Glauber dynamics of the Ising ferromagnet in a field on the honeycomb lattice

Every site of the honeycomb lattice (each site has 3 neighbours) has a spin + or −. A configuration's weight has a factor 5/3 per bond with equal spins and 5 per +. At rate 1 each site is redrawn given the rest. Bound the generator's least nonzero decay rate Δ, for all large periodic systems whose sides are multiples of 6 cells.

All bounds and ranges are rounded outwards (lower limits down, upper ones up). The percentage width comes from the printed bounds.

Dobrushin's bound. A one-site difference between two coupled copies heals at rate 1. It spreads to a neighbour no faster than its influence, the total variation by which it changes that neighbour's law. So Δ ≥ 1 − Σ influence. Throughout, outside neighbours are treated as independent, even if shared or adjacent, which only adds cases. A site's law, as one neighbour (the partner) changes, with one row for each value of its odds:
other neighbours | odds +:− without the partner | P(+) if the partner is +, − | influence
++ | 125:9 | 625/652, 25/28 | 75/1141
+− | 5:1 | 25/28, 3/4 | 1/7
−− | 9:5 | 3/4, 27/52 | 3/13
Here 1 − (3·3/13) gives Δ ≥ 4/13.

Pairs. Minus the generator is a sum H of projectors hₓ = 1 − (conditional average over site x), which commute unless adjacent, so H² ≥ H + Σ{h,h′} over bonds. Also {h,h′} ≥ −c(h + h′), with c the two sites' maximal correlation given the rest. The largest distinct values:
their odds without each other | joint weights | c²
9:5, 9:5 | [[81,27], [27,25]] | 1296²/(108·52·108·52) = 9/169
So the largest c equals the largest influence, and this gains nothing on Dobrushin.

The coefficient of h may depend on the other sites, which h leaves alone. An exact check shows {h,h′} + ah + a′h′ ≥ 0 with these a, listed by the site's odds without its partner, for partner +, −:
125:9 → 0.13, −0.04; 5:1 → 0.21, −0.01; 9:5 → 0.4, 0.13
Over its bonds, a site's a add up to 3·0.13 = 0.39 amid +++; −0.04 + 2·0.21 = 0.38 amid ++−; −2·0.01 + 0.4 = 0.38 amid +−−; 3·0.13 = 0.39 amid −−−. The largest possible sum is 0.39, so Δ ≥ 0.61.

Clusters. A semidefinite program shares the products in H² among the bonds and the connected sets of k sites, so that each set's Σb{h,h′} + Σah is ≥ 0 for every boundary. Then Δ ≥ 1 − Σa, summed over the sets that contain a site.
k | shapes | boundary cases | Δ ≥ (each a constant) | Δ ≥ (each a depends on the neighbours) | unknowns in the latter | seconds
2 | 1 | 6 | 0.307 | 0.634 | 6 | 0.01
3 | 1 | 18 | 0.405 | 0.713 | 20 | 0.03
4 | 2 | 37 | 0.516 | 0.766 | 36 | 0.2
5 | 2 | 84 | 0.580 | 0.768 | 65 | 3
Without the positive products of non-neighbours, k = 5 gives 0.676.

Upper bound. Δ ≤ ⟨H²⟩/⟨H⟩ for any test function. Take Σεₓuₓ, with u = 1, −1 on +, − and ε of one sign. With dₓ = hₓuₓ, the ratio is 1 + 2Σ_bonds Re(ε*ε′)⟨dd′⟩/Σ_sites |ε|²⟨d²⟩. Each average lies between its extremes over all boundary conditions of a surrounding patch:
patch | ⟨d²⟩ | ⟨dd′⟩ | Δ ≤
6 sites (0.01 s) | 0.191 to 0.319 | −0.0355 to −0.014 | 0.869
10 sites (0.01 s) | 0.194 to 0.223 | −0.0235 to −0.0142 | 0.809
14 sites (0.02 s) | 0.194 to 0.204 | −0.0164 to −0.0145 | 0.787
20 sites (0.7 s) | 0.195 to 0.198 | −0.0152 to −0.0145 | 0.781
Per cell, the last is 1 + (−6·0.0145)/(2·0.198). So 0.768 ≤ Δ ≤ 0.781, a width of 1.7% of the upper bound.